Weighted cluster bounds for the Hubbard model on a chain with four-rings and five sites per cell at n = 3/5

Spin-½ electrons move on an infinite one-dimensional lattice with sites A, B, C, D and E in each cell. Each cell's bonds, with the far end's cell offset in brackets, are of four types:
  α: A–E
  β: B–C, C–D
  γ: B–E, D–E
  δ: A–E(1), E–A(1)
Coordination numbers are 3 for A, 2 for B, C and D, and 5 for E.

  H = −Σ_bonds t T_ij + Σ_sites U d_i,

with T_ij = Σ_σ (c†_iσ c_jσ + h.c.), n_i = n_i↑ + n_i↓ and d_i = n_i↑ n_i↓. Here t = 1 and U = 1. There are n = 3/5 electrons per site, or 3 per cell, and e is the ground-state energy per site. How well do clusters of 2 to 8 sites, and stars, bound e from below?

Bounds are rounded outwards (lower ones down, upper ones up), and levels are rounded down unless marked “about”. Unless stated otherwise, gaps and percentages come from the printed numbers.

Single bonds. Sharing each site's terms equally among its bonds writes H − μ Σ n_i, with μ = −2, as a sum of two-site operators h.
  α, 1 per cell (1 = A, 2 = E): h = −T_12 + (1/3) d_1 + 0.2 d_2 + (2/3) n_1 + 0.4 n_2. With N = 0 to 4 electrons the lowest levels are 0, 8/15 − (1/15)√229 ≥ −0.4756, −0.8286, 28/15 − 0.2√26 ≥ 0.8468 and 8/3.
  β, 2 per cell (1 = B, 2 = C): h = −T_12 + 0.5(d_1 + d_2) + (n_1 + n_2). The levels are 0, 0, 2.25 − 0.25√65 ≥ 0.2344, 2.5 and 5.
  γ, 2 per cell (1 = B, 2 = E): h = −T_12 + 0.5 d_1 + 0.2 d_2 + n_1 + 0.4 n_2. The levels are 0, 0.7 − 0.1√109 ≥ −0.3441, −0.5481, 2.45 − 0.05√481 ≥ 1.3534 and 3.5.
  δ, 2 per cell (1 = A, 2 = E): the same h as α.
A cell has ⟨Σ n_i⟩ = 3, so e ≥ [−0.8286 + 2 × (0) + 2 × (−0.5481) + 2 × (−0.8286) − 2 × 3]/5 = −1.9164.

Stars. Give each site its own terms, with μ = −0.5, and half of each of its bonds. Its neighbours then enter through a single orbital 2, with hopping ½√(Σt²).
  A: Σt² = 3 × 1², so h = −√0.75 T_12 + d_1 + 0.5 n_1, with lowest level −1.2086 at N = 2.
  B and D: Σt² = 2 × 1², so h = −√0.5 T_12 + d_1 + 0.5 n_1, with lowest level −0.9242 at N = 2.
  C: Σt² = 2 × 1², so h = −√0.5 T_12 + d_1 + 0.5 n_1, with lowest level −0.9242 at N = 2.
  E: Σt² = 5 × 1², so h = −√1.25 T_12 + d_1 + 0.5 n_1, with lowest level −1.6740 at N = 2.
So e ≥ [−1.2086 + 2 × (−0.9242) − 0.9242 − 1.6740 − 0.5 × 3]/5 ≥ −1.4311.

Upper bounds come from trial states. Uncorrelated sites, filled at random so as to minimize just the on-site terms, have energy 0. A Hartree–Fock state with no appreciable local spins and about equal densities on equivalent sites gives e ≤ −1.1099. Matrix-product states of bond dimension 16, 40 and 100 give e ≤ −1.0872, −1.1072 and −1.1162. A gap is the distance from a lower bound to −1.1162, relative to the energy 1.1162 gained over the uncorrelated sites.

Anderson's clusters. Averaging a ground state over the lattice's symmetries keeps its energy and gives equivalent terms equal means. The equivalent sites are B ~ D. So if a cluster operator h has the same total coefficient, for each type of term, as one cell of H − μ Σ n_i, then 5e − 3μ = ⟨h⟩, which is at least the lowest level λ of h over all sectors of particle number and Sᶻ. Each bound has its own best μ, and a cluster's means refer to a mixture of the lowest states of h with the right density. Several clusters (I, II, …) may share h, and then their λ add. In equal sharing, each of them counts once for every symmetric copy that it has per cell. The table gives the lower bound on e when each total is shared equally, and when the shares are optimized. Sites are named by position, so B1 is site B of cell 1.
row | sites | shape | bonds | largest sector | equal weights | optimized | gap | seconds
(a) | A0 B0 E0; B0 C0 D0; A0 E0 A1 | path; path; path | 1α 1γ; 2β; 1α 1δ | 9 | −1.8625 | −1.7234 | 54% | 0.2
(b) | B0 C0 E0; A0 E0 E1 | path; path | 1β 1γ; 1α 1δ | 9 | −1.7497 | −1.6529 | 48% | 0.1
(c) | A0 B0 C0 E0; A0 E0 A1 E1 | path; 4-ring | 1α 1β 1γ; 2α 2δ | 36 | −1.7035 | −1.5488 | 39% | 0.2
(d) | A0 B0 C0 E0; E0 A1 E1 E2 | path; star | 1α 1β 1γ; 1α 2δ | 36 | −1.6250 | −1.4987 | 34% | 0.2
(e) | A0 B0 C0 E0 A1 | tree | 1α 1β 1γ 1δ | 100 | −1.4566 | −1.4330 | 28% | 0.1
(f) | A0 B0 C0 E0 E1 | path | 1α 1β 1γ 1δ | 100 | −1.5515 | −1.5502 | 39% | 0.1
(g) | A0 B0 C0 D0 E0 A1 | 4-ring, two dangling sites | 1α 2β 2γ 1δ | 400 | −1.3584 | −1.3358 | 20% | 0.3
(h) | A0 B0 C0 D0 E0 A1 E1 | two 4-rings | 2α 2β 2γ 2δ | 1225 | −1.3138 | −1.2775 | 14% | 1
(i) | A0 A1 B1 C1 D1 E1 A2 | 4-ring, three dangling sites | 1α 2β 2γ 2δ | 1225 | −1.2335 | −1.2335 | 11% | 0.7
(j) | A0 B0 C0 D0 E0 A1 B1 E1 | two 4-rings, one dangling site | 2α 2β 3γ 2δ | 4900 | −1.3181 | −1.2743 | 14% | 10
(k) | A0 E0 A1 B1 C1 D1 E1 A2 | two 4-rings, one dangling site | 2α 2β 2γ 3δ | 4900 | −1.2462 | −1.1981 | 7.3% | 10
With equal weights (j) and (k) each lose to some smaller cluster. At equal size, optimized (i) beats (h) despite having fewer bonds.

Number the sites as listed, from 1. Row (a) has bonds α 13, γ 23 in I, β 12 23 in II and α 12, δ 23 in III. Its optimized weights, at μ = −1.8, round to
  h on I = −0.32 T_13 − 2 T_23 − 0.15 d_1 + 1.44 d_2 + 0.46 d_3 − 0.07 n_1 + 1.87 n_2 + 0.9 n_3.
  h on II = −2(T_12 + T_23)/2 + 0.56(d_1 + d_3)/2 + d_2 + 1.73(n_1 + n_3)/2 + 1.8 n_2.
  h on III = −0.68 T_12 − 2 T_23 + 0.1 d_1 + 1.05 d_3 + 0.54 d_2 + 0.14 n_1 + 1.73 n_3 + 0.9 n_2.
With 0, 1, 2, … electrons the lowest levels are about 0.00, −0.77, −1.299, −1.285, −1.297, 2.58, 7.15 on I; 0.00, −0.157, −0.158, 0.80, 1.91, 5.01, 8.62 on II; 0.00, −0.98, −1.760, −1.34, −0.83, 2.97, 7.23 on III. The proved minima give e ≥ [−1.2994 − 0.1578 − 1.7601 − 1.8 × 3]/5 ≥ −1.7235. A separate certificate, not shown, has less rounded coefficients, and its own minima over all particle numbers give −1.7234.

Row (e) has bonds α 14, β 23, γ 24, δ 45. Its optimized weights, at μ = −1.14, round to
  h = −T_14 − 2 T_23 − 2 T_24 − 2 T_45 − 0.29 d_1 + 1.29 d_5 + 2 d_2 + d_3 + d_4 + 0.31 n_1 + 0.83 n_5 + 2.28 n_2 + 1.14 n_3 + 1.14 n_4.
The levels are about 0.00, −2.02, −3.745, −3.745, −3.60, −3.15, −2.44, 0.70, 4.14, 9.95, 16.40. The proved minimum gives e ≥ [−3.7455 − 1.14 × 3]/5 = −1.4331. A separate certificate with less rounded coefficients gives −1.4330.

Row (g) has bonds α 15, β 23 34, γ 25 45, δ 56. Its optimized weights, at μ = −0.97, round to
  h = −T_15 − 2(T_23 + T_34)/2 − 2(T_25 + T_45)/2 − 2 T_56 + 0.19 d_1 + 0.81 d_6 + 2(d_2 + d_4)/2 + d_3 + d_5 + 0.2 n_1 + 0.77 n_6 + 1.94(n_2 + n_4)/2 + 0.97 n_3 + 0.97 n_5.
The levels are about 0.00, −1.91, −3.59, −3.771, −3.767, −3.30, −2.70, −1.48, 0.25, 2.88, 5.74, 10.10, 14.70. The proved minimum gives e ≥ [−3.7714 − 0.97 × 3]/5 ≥ −1.3363. A separate certificate with less rounded coefficients gives −1.3358.

Row (h) has bonds α 15 67, β 23 34, γ 25 45, δ 17 56. In its certificate, at μ = −0.38, h is the sum over rows of the coefficient times the average of the operators.
operators | equal share | mean at equal shares (uncertified) | optimized coefficient, rounded
T_ij on α bonds, total −1:
  T_15 | 1/2 | 0.46 | −0.59
  T_67 | 1/2 | 0.75 | −0.41
T_ij on δ bonds, total −2:
  T_17 | 1/2 | 1.55 | −0.26
  T_56 | 1/2 | 1.02 | −1.74
d_i on A, total 1:
  d_1 | 1/2 | 0.12 | 0.22
  d_6 | 1/2 | 0.06 | 0.78
d_i on E, total 1:
  d_5 | 1/2 | 0.14 | 0.93
  d_7 | 1/2 | 0.15 | 0.07
n_i on A, total 0.38:
  n_1 | 1/2 | 0.76 | −0.23
  n_6 | 1/2 | 0.57 | 0.61
n_i on E, total 0.38:
  n_5 | 1/2 | 0.77 | 0.59
  n_7 | 1/2 | 0.82 | −0.21
The terms that leave no choice add −2(T_23 + T_34)/2 − 2(T_25 + T_45)/2 + 2(d_2 + d_4)/2 + d_3 + 0.76(n_2 + n_4)/2 + 0.38 n_3.
The levels are about 0.00, −2.05, −3.92, −4.62, −5.246, −5.251, −5.247, −5.17, −5.00, −4.38, −3.24, −1.16, 1.13, 4.86, 8.80. The proved minimum gives e ≥ [−5.2511 − 0.38 × 3]/5 ≥ −1.2783. A separate certificate with less rounded coefficients gives −1.2775. Equal weights let ⟨T_17⟩ exceed ⟨T_56⟩ by 0.53, and the optimum brings both to about 1.23.

Reweighting (h) gains 0.0363, or 18% of its gap at equal weights. By the unrounded bounds of separate runs, reweighting only T_ij gives 53% of that gain, only n_i gives 9% and only d_i gives 6%. Reweighting all but T_ij gives 10%, all but n_i gives 76% and all but d_i gives 92%.

The gap 0.1613 of (h) splits among the terms of H by the difference of their uncertified means:
term | coefficient per site | mean in the bound | in the best trial state | part of the gap
T_ij on α bonds | −0.2 | 0.6948 | 0.8586 | −0.033
T_ij on β bonds | −0.4 | 1.0543 | 1.1126 | −0.023
T_ij on γ bonds | −0.4 | 0.7526 | 0.7615 | −0.004
T_ij on δ bonds | −0.4 | 1.2271 | 0.6706 | 0.223
d_i on A | 0.2 | 0.0694 | 0.0558 | −0.003
d_i on B and D | 0.4 | 0.0408 | 0.0452 | 0.002
d_i on C | 0.2 | 0.0879 | 0.0969 | 0.002
d_i on E | 0.2 | 0.1368 | 0.1234 | −0.003

Result: −1.1981 ≤ e ≤ −1.1162, a gap of 7.3%. The lower bound comes from row (k), by a separate certificate that is not shown.